Closed-walk bounds for the Γ-matrix Kitaev model on the line graph of the CdSO₄ net, K = (1, 1, 1)

Eight-level systems, each with seven anticommuting Hermitian matrices Γ that square to 1, sit on the infinite line graph of the CdSO₄ net (a site on each of its bonds, with two sites joined if those bonds meet). Its 3D cell has four sites (A1, A2, B1, B2), and B1(−1,0,0) is B1 shifted by (−1,0,0) cells. Each cell's twelve bonds form three symmetry classes:
class 1, K₁ = 1: A1–B1, A1–B1(−1,0,0), A1–B2(0,0,−1), A1–B2(−1,0,−1), A2–B1, A2–B1(0,1,0), A2–B2, A2–B2(0,1,0) (making a connected net)
class 2, K₂ = 1: A1–A1(1,0,0), A2–A2(0,1,0) (making chains)
class 3, K₃ = 1: B1–B2, B1–B2(0,0,−1) (making chains)
A site uses a different Γ for each of its bonds in H = Σ K ΓᵢΓⱼ. Bound the ground-state energy per site, e, without assuming a flux sector.

Bounds are rounded outwards (lower ones down, upper ones up), and any percentage after “over” down. Gaps come from the printed bounds.

Kitaev's mapping turns H into free Majorana fermions with conserved bond signs uᵢⱼ = −uⱼᵢ = ±1. For the best signs, e = −⟨|ε|⟩/2, averaged over the eigenvalues ε of Mᵢⱼ = iKuᵢⱼ. Row sums show |ε| ≤ 6. The moments μₙ = ⟨εⁿ⟩ count closed walks, and odd loops cancel against their reverses. Let w₁, w₂, w₃ be the mean product of iu around these loops, from −1 (π flux) to 1:
w₁: A1–B1–B2(0,0,−1)–A1(1,0,0), four squares a cell
w₂: A1–B1–A1(1,0,0)–B2(0,0,−1), two squares a cell
w₃: A1–B1–B2–A1(0,0,1)–B2(−1,0,0)–B1(−1,0,0), two hexagons a cell
With ΣK² = 6 at A1 and 6 at B1,
  μ₂ = 6
  μ₄ = 66 + 8w₁ + 4w₂
  μ₆ = 864 + 216w₁ + 108w₂ + 6w₃
  μ₈ = 12318 + 4624w₁ + 2312w₂ + 240w₃ + 896v
where −1 ≤ v ≤ 1 averages the 188 further loops a cell that 8 steps can trace.

Cauchy–Schwarz gives e ≥ −√μ₂/2 ≥ −1.2248. An even polynomial that touches t = |ε| from above at 3/2 and 3 uses more:
  8019 + 6075t² − 432t⁴ + 16t⁶ − 13122t = (2t − 3)²(t − 3)²(99 + 36t + 4t²) ≥ 0.
Averaging gives 13122⟨|ε|⟩ ≤ 29781 + 96w₃, which is at most 29877, at w₃ = 1. So e ≥ −9959/8748 > −1.1385.

For a trial sector, take u = 1 along each bond as listed, but −1 on A1–B1(−1,0,0), A2–B1, A2–B1(0,1,0), B1–B2, A1(0,1,0)–B2(−1,1,−1) and A1(0,1,0)–A1(1,1,0), repeated by (1,1,0), (1,−1,0) and (0,0,1). Then w₁ = −1, w₂ = −1 and w₃ = 1, and this sector has μ₄ = 54 and μ₆ = 546. Hölder's inequality gives e ≤ −√(μ₂³/μ₄)/2 ≤ −1.0000, and polynomials under |ε| of degree 8 and 32 give −1.0816 and −1.1173. An uncertified band sum is −1.1187.

Any even polynomial above |ε| on [0, 6] bounds e from below once every loop is given its worst flux. A linear program picks one of each degree, and Sturm's theorem checks it. The last two columns describe the uncertified optimum, and like the gap they use the loop relations.
degree | loop types | e ≥ | with loop relations | relative gap to −1.1173 | touches at t | w₁, w₂, w₃
2 | 0 | −1.2248 | −1.2248 | 9.6% | 2.4 | –
4 | 2 | −1.1980 | −1.1980 | 7.2% | 2.3, 6.0 | −1, −1
6 | 3 | −1.1352 | −1.1352 | 1.6% | 1.4, 3.2 | −1, −1, 1
8 | 31 | −1.1352 | −1.1333 | 1.4% | 1.3, 3.2, 6.0 | −1, −1, 1
10 | 275 | −1.1352 | −1.1266 | 0.83% | 1.2, 2.9, 3.5 | −0.97, −0.97, 0.99
The 3022 loop relations at degree 10 are among the linear inequalities that follow when two loops' signs fix that of a third.

The best lower bound is the table's entry for degree 10 with loop relations, from a separate polynomial that isn't printed. So −1.1266 ≤ e ≤ −1.1173. At degree 10 with the loop relations, w₁ ≥ −0.39 would force e ≥ −1.1171, so over 69% of those squares have π flux; and w₂ ≥ −0.36 would force e ≥ −1.1171, so over 68% of those squares have π flux. The 0.0093 between the bounds is too wide for this energy argument to fix the sign of w₃.